Proving the ground-state spin of a seven-site cluster with 10 bonds as the repulsion varies

The seven sites have one orbital each, and the 10 bonds are 1–2–3–4–5–6, 1–4, 1–6, 2–7, 3–5 and 3–6. The Hamiltonian is H = −t Σ hᵢⱼ + U Σ nᵢ↑nᵢ↓, where hᵢⱼ = Σσ (c†ᵢσ cⱼσ + h.c.) hops along a bond. Here t = 1, so energies are in units of t.

E(S) is the finite model's lowest energy with six electrons and total spin S. Which spin is lowest at each point of 0.25 ≤ U ≤ 6?

Lower bounds are rounded down, intervals where the spin is proved are rounded inwards, and those that contain a crossing outwards. Percentages come from the printed intervals.

The one-electron levels are −3.120, −1.145, −0.273, 0, 0.571, 1.396 and 2.570, so six free electrons close a shell below a gap of 0.273. Values on a grid prove nothing in between, but each E is a minimum of functions linear in U, and so is concave. It therefore lies above the chord through any two lower bounds, between their points, and below the straight line ⟨H(U)⟩ of any one trial state, whose slope is that state's number of doubly occupied sites. The lower bounds below come from verified Cholesky factorizations (the numbers of multiplets are 490 for S = 0 and 588 for S = 1; 1.3 s in all), and the lines from the lowest state at each point, rounded upwards.

U | E(0) ≥ | line above E(0) | E(1) ≥ | line above E(1) | other spins ≥
0.25 | −8.7134 | −9.0677 + 1.4178U | −8.5371 | −8.7964 + 1.0375U | −6.9175
1 | −7.7902 | −8.6889 + 0.8989U | −7.8124 | −8.7082 + 0.896U | −6.4435
1.5 | −7.3666 | −8.5621 + 0.7971U | −7.3872 | −8.5952 + 0.8055U | −6.1560
2 | −6.9914 | −8.4031 + 0.706U | −7.0061 | −8.4464 + 0.7203U | −5.8921
2.5 | −6.6589 | −8.2227 + 0.6256U | −6.6659 | −8.2699 + 0.6417U | −5.6520
3 | −6.3641 | −8.0298 + 0.5553U | −6.3632 | −8.0742 + 0.5704U | −5.4350
3.5 | −6.1021 | −7.8315 + 0.4942U | −6.0942 | −7.867 + 0.5066U | −5.2399
4 | −5.8686 | −7.6329 + 0.4411U | −5.8554 | −7.6551 + 0.45U | −5.0652
5 | −5.4726 | −7.2478 + 0.3551U | −5.4542 | −7.2372 + 0.3567U | −4.7697
6 | −5.1516 | −6.8905 + 0.2899U | −5.1348 | −6.8476 + 0.2855U | −4.5339

The lines above E(0) from U = 5 and 6 meet at U ≈ 5.4801, at a height of −5.3018. The nearest rival chord, under E(1), is at −5.3009 there and clears both ends too, so S = 0 on that whole interval. Between U = 5 and 4, the chord under E(1) minus the line −7.2478 + 0.3551U above E(0) goes from 0.0181 to −0.0280, which gives S = 0 from 5 down to 4.61. Between U = 2.5 and 3, the chord under E(0) minus the line −8.2699 + 0.6417U above E(1) goes from 0.00675 to −0.0193, which gives S = 1 from 2.5 up to 2.62. The points were chosen one at a time, each near the middle of a long stretch that was still open. Using every interval's chords and the lines from its two ends, they decide this much:

point added | proved | share of the range left open
0.25 and 6 | S = 0 on (0.25, 0.46) and (5.95, 6) | 95%
4 | S = 0 on (0.25, 0.5), (3.96, 4.16) and (5.77, 6) | 88%
2 | S = 0 on (0.25, 0.57), (3.91, 4.16) and (5.77, 6); S = 1 on (1.95, 2.09) | 84%
3 | S = 0 on (0.25, 0.57), (3, 3.01), (3.81, 4.16) and (5.77, 6); S = 1 on (1.95, 2.15) | 81%
5 | S = 0 on (0.25, 0.57), (3, 3.01), (3.81, 4.32) and (4.61, 6); S = 1 on (1.95, 2.15) | 58%
1 | S = 0 on (0.25, 0.64), (3, 3.01), (3.81, 4.32) and (4.61, 6); S = 1 on (0.94, 1.22) and (1.82, 2.15) | 49%
2.5 | S = 0 on (0.25, 0.64), (2.99, 3.01), (3.81, 4.32) and (4.61, 6); S = 1 on (0.94, 1.22) and (1.82, 2.62) | 41%
3.5 | S = 0 on (0.25, 0.64), (2.99, 3.04), (3.33, 4.32) and (4.61, 6); S = 1 on (0.94, 1.22) and (1.82, 2.62) | 32%
1.5 | S = 0 on (0.25, 0.64), (2.99, 3.04), (3.33, 4.32) and (4.61, 6); S = 1 on (0.94, 2.62) | 22%

The singlet and the triplet cross somewhere in 0.64 ≤ U ≤ 0.94. At U = 1 their lines' slopes are 0.8989 and 0.896, so raising U favours the triplet. The triplet and the singlet cross somewhere in 2.62 ≤ U ≤ 2.99. At U = 3 their lines' slopes are 0.5704 and 0.5553, so raising U favours the singlet.